Local energies for Rydberg atoms with blockade on a tree of five sites

The bonds ⟨ij⟩ are 1–2, 2–3, 2–4, 4–5. Each atom is 0 or 1 (excited, at energy δ), and bonded atoms are never both excited. Each allowed flip has amplitude −g. Enclose the lowest eigenvalue E₀ for
  (a) g = 3 on site 2, 2 on sites 1, 3 and 1 elsewhere; δ = −6 on site 4, −1 on sites 1, 3 and 1 elsewhere
  (b) g = 3; δ = 2

Bounds are rounded outwards (lower ones down, upper ones up). Percentages come from the rounded numbers as printed.

(a) No off-diagonal element is positive, so by Perron–Frobenius some ground state is nonnegative and has every symmetry. Up to the site permutation (1 3), the amplitudes (with their weights) are ψ₁ on 00000 (1), ψ₂ on 10000 (2), ψ₃ on 01000 (1), ψ₄ on 00010 (1), ψ₅ on 00001 (1), ψ₆ on 10100 (1), ψ₇ on 10010 (2), ψ₈ on 10001 (2), ψ₉ on 01001 (1), ψ₁₀ on 10110 (1), ψ₁₁ on 10101 (1). The weight w counts the configurations that share an amplitude. H is symmetric for the squared norm Σ wψ², and ⟨H⟩ = Σ wψ(Hψ)/Σ wψ². On the amplitudes, H acts as
  (Hψ)₁ = −4ψ₂ − 3ψ₃ − ψ₄ − ψ₅
  (Hψ)₂ = −2ψ₁ − ψ₂ − 2ψ₆ − ψ₇ − ψ₈
  (Hψ)₃ = −3ψ₁ + ψ₃ − ψ₉
  (Hψ)₄ = −ψ₁ − 6ψ₄ − 4ψ₇
  (Hψ)₅ = −ψ₁ + ψ₅ − 4ψ₈ − 3ψ₉
  (Hψ)₆ = −4ψ₂ − 2ψ₆ − ψ₁₀ − ψ₁₁
  (Hψ)₇ = −ψ₂ − 2ψ₄ − 7ψ₇ − 2ψ₁₀
  (Hψ)₈ = −ψ₂ − 2ψ₅ − 2ψ₁₁
  (Hψ)₉ = −ψ₃ − 3ψ₅ + 2ψ₉
  (Hψ)₁₀ = −ψ₆ − 4ψ₇ − 8ψ₁₀
  (Hψ)₁₁ = −ψ₆ − 4ψ₈ − ψ₁₁
The row sums are −9, −7, −3, −11, −7, −8, −12, −5, −2, −13, −6, so E₀ ≥ −13 (Gershgorin).

For any positive ψ, the lowest level is a weighted average of the entry-by-entry ratios Hψ/ψ, as the overlap of ψ with that nonnegative ground state shows. So the least ratio is a lower bound (Barta), while ⟨H⟩ is an upper bound. ψ = (2, 2, 1, 4, 1, 2, 5, 1, 1, 6, 1) gives Hψ = (−16, −16, −6, −46, −8, −19, −57, −6, −2, −70, −7), with ratios of about −8, −8, −6, −11.5, −8, −9.5, −11.4, −6, −2, −11.67, −7. The least gives E₀ ≥ −35/3 ≥ −11.6667, and ⟨H⟩ = (−32 − 64 − 6 − 184 − 8 − 38 − 570 − 12 − 2 − 420 − 7)/(4 + 8 + 1 + 16 + 1 + 4 + 50 + 2 + 1 + 36 + 1) = −1343/124 ≤ −10.8306.

ψ = (3, 3, 1, 11, 1, 4, 14, 1, 1, 18, 1) gives Hψ = (−27, −32, −9, −125, −9, −39, −159, −7, −2, −204, −9), with ratios of about −9, −10.67, −9, −11.36, −9, −9.75, −11.36, −7, −2, −11.33, −9. The least gives E₀ ≥ −125/11 ≥ −11.3637, and ⟨H⟩ = (−81 − 192 − 9 − 1375 − 9 − 156 − 4452 − 14 − 2 − 3672 − 9)/(9 + 18 + 1 + 121 + 1 + 16 + 392 + 2 + 1 + 324 + 1) = −9971/886 ≤ −11.2539.

Hence −11.3637 ≤ E₀ ≤ −11.2539, a gap of 3.4% of the trial energy's depth below the best unsymmetrized configuration (at −8). Numerically (uncertified) E₀ ≈ −11.2922, so the lower bound has 65% of the slack.

(b) Now
  (Hψ)₁ = −6ψ₂ − 3ψ₃ − 3ψ₄ − 3ψ₅
  (Hψ)₂ = −3ψ₁ + 2ψ₂ − 3ψ₆ − 3ψ₇ − 3ψ₈
  (Hψ)₃ = −3ψ₁ + 2ψ₃ − 3ψ₉
  (Hψ)₄ = −3ψ₁ + 2ψ₄ − 6ψ₇
  (Hψ)₅ = −3ψ₁ + 2ψ₅ − 6ψ₈ − 3ψ₉
  (Hψ)₆ = −6ψ₂ + 4ψ₆ − 3ψ₁₀ − 3ψ₁₁
  (Hψ)₇ = −3ψ₂ − 3ψ₄ + 4ψ₇ − 3ψ₁₀
  (Hψ)₈ = −3ψ₂ − 3ψ₅ + 4ψ₈ − 3ψ₁₁
  (Hψ)₉ = −3ψ₃ − 3ψ₅ + 4ψ₉
  (Hψ)₁₀ = −3ψ₆ − 6ψ₇ + 6ψ₁₀
  (Hψ)₁₁ = −3ψ₆ − 6ψ₈ + 6ψ₁₁
The row sums are −15, −10, −4, −7, −10, −8, −5, −5, −2, −3, −3, so E₀ ≥ −15.

ψ = (6, 4, 3, 3, 4, 3, 2, 3, 2, 2, 2) gives Hψ = (−54, −34, −18, −24, −34, −24, −19, −18, −13, −9, −15), with ratios −9, −8.5, −6, −8, −8.5, −8, −9.5, −6, −6.5, −4.5, −7.5. The least gives E₀ ≥ −19/2 = −9.5, and ⟨H⟩ = (−324 − 272 − 54 − 72 − 136 − 72 − 76 − 108 − 26 − 18 − 30)/(36 + 32 + 9 + 9 + 16 + 9 + 8 + 18 + 4 + 4 + 4) = −1188/149 ≤ −7.9731.

ψ = (20, 13, 8, 10, 12, 9, 7, 8, 5, 5, 6) gives Hψ = (−168, −106, −59, −82, −99, −75, −56, −61, −40, −39, −39), with ratios of about −8.4, −8.15, −7.375, −8.2, −8.25, −8.33, −8, −7.625, −8, −7.8, −6.5. The least gives E₀ ≥ −42/5 = −8.4, and ⟨H⟩ = (−3360 − 2756 − 472 − 820 − 1188 − 675 − 784 − 976 − 200 − 195 − 234)/(400 + 338 + 64 + 100 + 144 + 81 + 98 + 128 + 25 + 25 + 36) ≤ −8.1028.

Hence −8.4 ≤ E₀ ≤ −8.1028, a gap of 3.7% of the trial energy's depth below the best unsymmetrized configuration (at 0). Numerically E₀ ≈ −8.1169, so the lower bound has 95% of the slack.